Free energy of the spin-½ Heisenberg model in a field on the king's-move lattice with two types of bond at T = 6

The infinite king's-move lattice has a site at each integer (x,y). Sites that differ by (1,0), (0,1) or (1,−1) share a bond of type 1, and those that differ by (1,1) share a bond of type 2. Each site has Pauli matrices σ = (X, Y, Z), and H is the sum of −σᵢ·σⱼ over bonds of type 1, (1/2) σᵢ·σⱼ over bonds of type 2 and −Zᵢ over sites. Bound f = −T ln tr e^(−H/T) per site.

Bounds are rounded outwards (lower ones down, upper ones up). Gaps and their scale Δ come from the printed numbers, and Δ is rounded up.

Cover the lattice with copies of a tile of N sites. The product of their Gibbs states gives Nf ≤ −T ln tr e^(−H_tile/T) + ⟨cut bonds⟩ (Gibbs–Bogoliubov). For a lower bound, put bonds related by H's symmetries in one class, and divide each coupling in the tile by the share of its class that the tiles keep. H is then the mean of that tiling's symmetric images, and as f is concave in H, Nf is at least the scaled tile's free energy.

The tile 1 = (0,0), 2 = (0,1), repeated by (1,0) and (0,2), has these levels, with Sᶻ = ΣZᵢ/2.
total spin 0: 3
total spin 1: −1
These are without the field, which adds −2 Sᶻ.
The trace is e^(1/2) + e^(1/6) + e^(−1/6) + e^(−1/2) ≈ 4.2831, and the cut bonds add −0.1403, so f ≤ −4.4341. It lacks a class of bond, and so gives no lower bound.

The tile 1 = (0,−1), 2 = (−1,0), 3 = (0,0), repeated by (3,0) and (1,1), has these levels.
total spin 1/2: 3 (×2)
total spin 3/2: −3
These are without the field, which adds −2 Sᶻ.
The trace is e^(1) + e^(2/3) + e^(1/3) + 1 + 2e^(−1/3) + 2e^(−2/3) ≈ 9.522, and the cut bonds add −0.206, so f ≤ −4.5758.

The tile 1 = (0,−1), 2 = (1,−1), 3 = (0,0), 4 = (1,0), repeated by (2,0) and (0,2), has these levels.
total spin 0: 3/2, 15/2
total spin 1: −5/2, 7/2 (×2)
total spin 2: −9/2
These are without the field, which adds −2 Sᶻ.
The trace is e^(17/12) + e^(13/12) + 2e^(3/4) + 2e^(5/12) + 2e^(1/12) + … ≈ 21.058, and the cut bonds add −0.2573, so f ≤ −4.6352. Scaling 1–2, 1–3, 2–4, 3–4 by 2 and 2–3, 1–4 by 4 makes the trace e^(7/3) + 2e^(2) + 2e^(5/3) + 2e^(4/3) + e^(1) + … ≈ 47.897, so f ≥ −5.8036.

The tile 1 = (0,−1), 2 = (1,−1), 3 = (−1,0), 4 = (0,0), 5 = (1,0), repeated by (5,0) and (2,1), has these levels.
total spin 1/2: (5 − 2√19)/2, 3/2, (13 − 2√3)/2, (5 + 2√19)/2, (13 + 2√3)/2
total spin 3/2: −9/2, (1 − 2√3)/2, (1 + 2√3)/2, 7/2
total spin 5/2: −13/2
These are without the field, which adds −2 Sᶻ.
The trace is e^(23/12) + e^(19/12) + 2e^(5/4) + 2e^(11/12) + e^(0.71) + … ≈ 46.8265, and the cut bonds add −0.31127, so f ≤ −4.6779. Scaling 1–2, 1–4, 3–4, 2–5, 4–5 by 2, 1–3, 2–4 by 5/2 and 1–5 by 5 makes the trace e^(35/12) + e^(2.74) + e^(31/12) + e^(2.41) + e^(9/4) + … ≈ 115.34, so f ≥ −5.6975.

These are the bounds from the tiles found to keep the most squared coupling, with times that leave out that search.
N | bonds kept | f ≥ | f ≤ | time
2 | 1 of 8 | – | −4.4341 | 0.01 s
3 | 3 of 12 | – | −4.5758 | 0.01 s
4 | 6 of 16 | −5.8036 | −4.6352 | 0.03 s
5 | 8 of 20 | −5.6975 | −4.6779 | 0.02 s
6 | 11 of 24 | −5.5701 | −4.7031 | 0.02 s
7 | 14 of 28 | −5.4846 | −4.7606 | 0.03 s
8 | 17 of 32 | −5.4525 | −4.7656 | 0.05 s
9 | 20 of 36 | −5.4286 | −4.7730 | 0.1 s
10 | 23 of 40 | −5.3843 | −4.8053 | 0.2 s
11 | 26 of 44 | −5.3781 | −4.8049 | 0.8 s
12 | 29 of 48 | −5.3459 | −4.8305 | 4 s

Now order the sites by y, then x. Give each a shield, a few earlier sites, and let h be its bonds to earlier sites plus its field. By strong subadditivity, f is at least the mean over sites of ⟨h⟩ − T[S(site and shield) − S(shield)]. Each term alone is at least −T ln λmax(R), where R is e^(−h/T) traced over the site.
(0,0) has the earlier neighbours (−1,0), (1,−1), (0,−1), (−1,−1), and R spans 2.055 to 2.766. Its shield then grows by (2,−1), (−2,0).
So −6 ln(2.766) gives f ≥ −6.11. The Markov entropy decomposition instead minimizes that mean over density matrices that agree wherever their images under H's symmetries overlap, with shields grown to k sites. Its gap to the best tiling's f ≤ −4.8305 is given relative to Δ = 0.927, the most that the best lower bound lets f lie below −T ln 2.
k | unknown averages | f ≥ | gap/Δ | time
4 | 112 | −5.1881 | 39% | 0.2 s
5 | 478 | −5.1082 | 30% | 2 s
6 | 1618 | −5.0857 | 28% | 27 s

These are some uncertified averages in the density matrices that attain those bounds, with a dash where none of them holds the sites.
average | k = 4 | k = 5 | k = 6
⟨XX⟩ on (0,0), (1,0) | 0.148 | 0.128 | 0.130
⟨ZZ⟩ on (0,0), (1,0) | 0.229 | 0.221 | 0.226
⟨XX⟩ on (0,0), (1,−1) | 0.176 | 0.158 | 0.151
⟨ZZ⟩ on (0,0), (1,−1) | 0.252 | 0.243 | 0.243
⟨XX⟩ on (0,0), (1,1) | −0.023 | −0.055 | −0.027
⟨ZZ⟩ on (0,0), (1,1) | 0.075 | 0.066 | 0.086
⟨Z⟩ on (0,0) | 0.310 | 0.327 | 0.332
⟨ZZ⟩ on (0,0), (2,−1) | 0.339 | 0.147 | 0.158
⟨ZZ⟩ on (−1,0), (2,−1) | – | 0.182 | 0.136

With translations as the only lattice symmetry, k = 4 gives −5.2015. For comparison, the high-temperature series −T ln 2 − (43/8)T⁻¹ − (21/8)T⁻² + (2911/192)T⁻³ is no bound. It is set beside the bounds on f here.
T | k = 4 ≥ | tiles ≤ | series
24 | −16.905 | −16.792 | −16.863
12 | −8.852 | −8.638 | −8.775
6 | −5.189 | −4.830 | −5.057
3 | −3.867 | −3.494 | −3.601
3/2 | −3.563 | −3.410 | −1.297